Ground-space overlaps and the gap of a 4-state chain with a matrix-product ground state

On an infinite chain with the states |0⟩, |1⟩, |2⟩, |3⟩, Ω has amplitudes ⋯A(s₁)A(s₂)⋯, where
A(0) = [[1,−1], [0,0]]
A(1) = [[1,−1], [1,0]]
A(2) = [[0,0], [0,1]]
A(3) = [[1,1], [1,1]]
In H = Σhᵢ, each h projects 2 adjacent sites on the kernel of their density matrix in Ω. Bound the bulk gap Δ.

All bounds are rounded outwards (lower ones down, upper ones up). Percentages come from the printed bounds.

The entries of A(s₁)A(s₂) give the 2-site states that occur in Ω:
(1,1): |00⟩ + |10⟩ + |30⟩ + 2|31⟩ + 2|33⟩
(1,2): −|00⟩ − |01⟩ − |02⟩ − |10⟩ − |11⟩ − |12⟩ − |30⟩ − |31⟩ + |32⟩ + 2|33⟩
(2,1): |10⟩ + |11⟩ + |13⟩ + |21⟩ + |23⟩ + |30⟩ + 2|31⟩ + 2|33⟩
(2,2): −|10⟩ − |11⟩ + |13⟩ + |22⟩ + |23⟩ − |30⟩ − |31⟩ + |32⟩ + 2|33⟩
They span 4 of 16 dimensions. Products of length 1 span all 2×2 matrices and 2 sites have exactly 4 zero-energy states. So on any longer stretch those differ only by their end indices, and Ω is the infinite chain's only one.

Lower bounds. Let εₘ be the least nonzero level of m consecutive terms with open ends. Terms more than 1 apart commute, so their products are ≥ 0, and ‖h‖ ≤ 1. Squaring the block and adding its translates, as Knabe did, then gives Δ ≥ (mεₘ − 1)/(m − 1). Gosset and Mozgunov's weights j(m + 1 − j) on the terms give (25/21)(ε₄ − 1/5) at m = 4. A semidefinite program also finds a γ for which H² − γH splits into positive m-term pieces and positive distant products, so Δ ≥ γ.
m | largest matrix | εₘ ≥ | Knabe | Gosset–Mozgunov | unknowns in the program | γ | seconds
2 | 63 | 0.3857 | none | none | 57 | 0.183 | 0.06
3 | 256 | 0.3315 | none | 7/160 | 1771 | 0.288 | 3
4 | 1024 | 0.3091 | 0.0788 | 0.129 | – | not run | 0.9

The transfer map E(X) = ΣA(s)XA(s)ᵀ is [[3,−1,−1,3], [2,1,0,1], [2,0,1,1], [2,1,1,2]] on X₁₁,X₁₂,X₂₁,X₂₂. From (x − 1)(x − 5)(x² − x + 2) = 0 its top eigenvalue is λ = 5, with left eigenvector L = diag(1, 1) and right R = [[5,4], [4,6]]. The next in modulus is 1.414e^(±0.38πi), so the correlation length is 0.792.

Inner products of n-site ground states are entries of Eⁿ:
E²: [[11,−1,−1,13], [10,0,−1,9], [10,−1,0,9], [14,1,1,12]]
E³: [[55,1,1,57], [46,−1,−2,47], [46,−2,−1,47], [70,−1,−1,68]]
E⁴: [[283,3,3,281], [226,0,−1,229], [226,−1,0,229], [342,−3,−3,344]]
E⁵: [[1423,1,1,1417], [1134,3,2,1135], [1134,2,3,1135], [1702,−1,−1,1708]]
They fix δ = ‖G_XY G_YZ − G_XYZ‖, where G projects on the zero-energy states of adjacent stretches X, Y, Z. Following Fannes, Nachtergaele and Werner, cover the chain by blocks XY of m terms, s = |X| = |Z| sites apart. Each is at least εₘ(1 − G), and those projectors add up to an operator with gap at least 1 − 2δ. Averaging over the s placements gives Δ ≥ (s/m)εₘ(1 − 2δ):
2+1+2 sites: δ ≤ 0.594, no bound
2+2+2 sites: δ ≤ 0.19, Δ ≥ (2/3)·0.3315·0.62 ≥ 0.137
3+2+3 sites: δ ≤ 0.187, Δ ≥ (3/4)·0.3091·0.626 ≥ 0.145
Nachtergaele's martingale method instead sorts an excitation by the leftmost site Z at which it leaves the ground space. If YZ has n sites and m terms, X is infinite and δ√n < 1, then Δ ≥ εₘ(1 − δ√n)²/m:
∞+2+1 sites: δ ≤ 0.189, δ√3 ≤ 0.328, Δ ≥ 0.3857·0.672²/2 ≥ 0.0870
∞+3+1 sites: δ ≤ 0.0471, δ√4 ≤ 0.095, Δ ≥ 0.3315·0.905²/3 ≥ 0.0905
∞+4+1 sites: δ ≤ 0.0146, δ√5 ≤ 0.033, Δ ≥ 0.3091·0.967²/4 ≥ 0.0722

One site has density matrix [[3,3,0,−1], [3,8,4,8], [0,4,6,10], [−1,8,10,38]]/55. A single mode Σₓe^(ikx)(Oₓ − ⟨O⟩)Ω is orthogonal to Ω, so Δ is at most its energy f/S, where f and S are the Fourier sums over all x of ⟨O₀†HOₓ⟩ and of the connected Cₓ = ⟨O₀†Oₓ⟩. Cₓ and S come from unrounded values. The 9 best distinct bounds from the |s⟩⟨t|, with k the best multiple of π/2 or π/3 for each O:
O | ⟨O⟩ | C₀, C₁, C₂ | f | k | S | Δ ≤
|0⟩⟨0| | 3/55 | 156/3025, 24/3025, −12/15125 | 0.0600 + 0.00202 cos k | 0 | 0.0642 | 0.967
|1⟩⟨0| | 3/55 | 156/3025, 13/3025, −23/15125 | 0.0682 − 0.00423 cos k | π/3 | 0.0588 | 1.13
|1⟩⟨1| | 8/55 | 376/3025, 7/605, 98/15125 | 0.188 + 0.00260 cos k | 0 | 0.160 | 1.20
|1⟩⟨2| | 4/55 | 314/3025, −16/3025, −36/15125 | 0.139 − 0.0199 cos k | π/2 | 0.109 | 1.28
|1⟩⟨3| | 8/55 | 0.670, 24/3025, 54/15125 | 0.728 − 0.0469 cos k | 0 | 0.705 | 0.967
|3⟩⟨0| | −1/55 | 164/3025, −1/3025, 17/15125 | 0.0679 − 0.00505 cos k | 0 | 0.0570 | 1.11
|3⟩⟨1| | 8/55 | 376/3025, 24/3025, 54/15125 | 0.132 + 0.00899 cos k | 0 | 0.159 | 0.887
|3⟩⟨2| | 2/11 | 46/605, 2/605, −12/3025 | 0.0824 − 0.00623 cos k | π/3 | 0.0889 | 0.892
|3⟩⟨3| | 38/55 | 646/3025, 228/3025, 0.0201 | 0.222 + 0.0872 cos k | 0 | 0.396 | 0.781
Optimizing a plane wave of one tensor that replaces the A's on 1, 2, 3, 4 sites (12, 48, 192, 768 parameters, 3 s) gives Δ ≤ 0.306, 0.303, 0.302, 0.302 at k = 7π/24.

So 0.288 ≤ Δ ≤ 0.302, a width of 4.6% of the upper bound. Overlapping blocks reach 48% of the upper bound, and the martingale method 30%.